Consistent marginals for the spin-(½, 1) XX bond-alternating chain

Each cell n ∈ ℤ has spins aₙ and bₙ of lengths ½ and 1 (ħ = 1), and

H = Σₙ [−(aˣₙbˣₙ + aʸₙbʸₙ) + 1.5 (bˣₙaˣₙ₊₁ + bʸₙaʸₙ₊₁)].

Bound the ground-state energy per cell, e, by requiring a cluster's density matrix to look translation invariant.

Gaps and percentages come from the printed, rounded numbers, unless stated otherwise.

On the consecutive sites b₁, a₂, b₂, a₃, b₃ (written b₁…b₃), sharing each term equally among its copies gives

K = −(1/2) (aˣ₂bˣ₂ + aʸ₂bʸ₂ + aˣ₃bˣ₃ + aʸ₃bʸ₃) + (3/4) (bˣ₁aˣ₂ + bʸ₁aʸ₂ + bˣ₂aˣ₃ + bʸ₂aʸ₃),

whose translates add up to H. The lowest sectors of K begin at −1.513801 for total Sᶻ = 0 (26 states), −1.466 for ±1 (22) and −1.296 for ±2 (13). So e ≥ −1.51381 (bounds are verified and rounded outwards). Averaged over translations, the true state has the same reduced density matrix (marginal) on b₁a₂b₂ and b₂a₃b₃, and minimizing ⟨K⟩ under that condition raises the bound to −1.4978. To see what matters, each row below requires one more operator to have the same mean on all its copies in the cluster. Each was picked for its gain and simplicity, from up to 13 tried at that step. Any last rows that gained almost nothing are left out.

operator | copies' means in the previous optimal density matrix | e ≥ | part of the full gain so far | lost if only this row is dropped (from unrounded values)
bᶻₙaᶻₙ₊₁(bᶻₙ₊₁)² | −0.064, −0.003 | −1.5051 | 54% | 1%
aˣₙbˣₙ + aʸₙbʸₙ | 0.541, 0.573 | −1.5033 | 66% | 16%
(bᶻₙ)² | 0.431, 0.450, 0.387 | −1.5003 | 84% | 19%
{aₙ₊₁·bₙ, bₙ·bₙ₊₁} (anticommutator) | 1.55, 1.76 | −1.4995 | 89% | 5%

The multipliers of these conditions add terms that cancel between translates. Rounded, they give the certificate

K′ = −0.67 (aˣ₂bˣ₂ + aʸ₂bʸ₂) − 0.33 (aˣ₃bˣ₃ + aʸ₃bʸ₃) + 0.75 (bˣ₁aˣ₂ + bʸ₁aʸ₂) + 0.75 (bˣ₂aˣ₃ + bʸ₂aʸ₃) − 0.08 bᶻ₁aᶻ₂(bᶻ₂)² + 0.08 bᶻ₂aᶻ₃(bᶻ₃)² − 0.015 (bᶻ₁)² + 0.08 (bᶻ₂)² − 0.065 (bᶻ₃)² − 0.005 {a₂·b₁, b₁·b₂} + 0.005 {a₃·b₂, b₂·b₃}.

The lowest sectors of K′ begin at −1.49971 for total Sᶻ = 0, −1.497 for ±1 and −1.363 for ±2. So e ≥ −1.4998. The last row's −1.4995 uses the multipliers before rounding, and the full −1.4978 uses all the conditions, in separate certificates.

Matrix-product states of bond dimension χ give e ≤ −1.446 (χ = 2), −1.457 (χ = 4), −1.459 (χ = 8) and −1.460 (χ = 16 to 32). The best product state found has −1.250, so the correlation energy is about 0.210. The table's three lower bounds impose no condition, equal means for the terms of H, and equal marginals. The gap from the third to −1.460 is given relative to the correlation energy.

best cluster tried of each length | states | no condition | terms of H | marginals | gap | time
b₁a₂b₂ | 18 | −1.542 | −1.542 | −1.542 | 39% | 0.04 s
a₁…b₂ | 36 | −1.575 | −1.542 | −1.542 | 39% | 0.05 s
b₁…b₃ | 108 | −1.51381 | −1.508 | −1.4978 | 18% | 0.1 s
b₁…a₄ | 216 | −1.512 | −1.489 | −1.487 | 13% | 0.2 s
b₁…b₄ | 648 | −1.489 | −1.481 | −1.480 | 9.5% | 1 s

Hence −1.480 ≤ e ≤ −1.460. The lower bound comes from the marginals on b₁…b₄, by a separate certificate that is not printed. On b₁…b₄, operators outside H close 5% of the gap left at −1.481.

uncertified mean | optimum on 5 spins | on 7 | trial state
aˣₙbˣₙ + aʸₙbʸₙ | 0.558 | 0.533 | 0.521
bˣₙaˣₙ₊₁ + bʸₙaʸₙ₊₁ | −0.626 | −0.631 | −0.626
bᶻₙaᶻₙ₊₁(bᶻₙ₊₁)² | −0.042 | −0.054 | −0.059
(bᶻₙ)² | 0.438 | 0.451 | 0.460
{aₙ₊₁·bₙ, bₙ·bₙ₊₁} | 1.656 | 1.554 | 1.418

The optimum has entropy 0.53 bits on b₁…b₃ but 1.62 on b₁a₂b₂, a drop that no translation-invariant state can have. On b₁…b₄ the drop is 0.72 bits.

With coefficient g on O = bˣₙaˣₙ₊₁ + bʸₙaʸₙ₊₁, equal marginals within b₁…a₄ and freshly optimized trial states with χ ≤ 16 give:

g | e ≥ | e ≤ | product state | gap | ⟨O⟩ at the optimum | in the trial state
0.375 | −0.846 | −0.833 | −0.688 | 9.0% | −0.465 | −0.431
0.75 | −1.039 | −1.017 | −0.875 | 15% | −0.553 | −0.538
1.5 | −1.487 | −1.460 | −1.250 | 13% | −0.630 | −0.626
2.25 | −1.973 | −1.944 | −1.625 | 9.1% | −0.661 | −0.661
3 | −2.475 | −2.447 | −2.000 | 6.3% | −0.677 | −0.678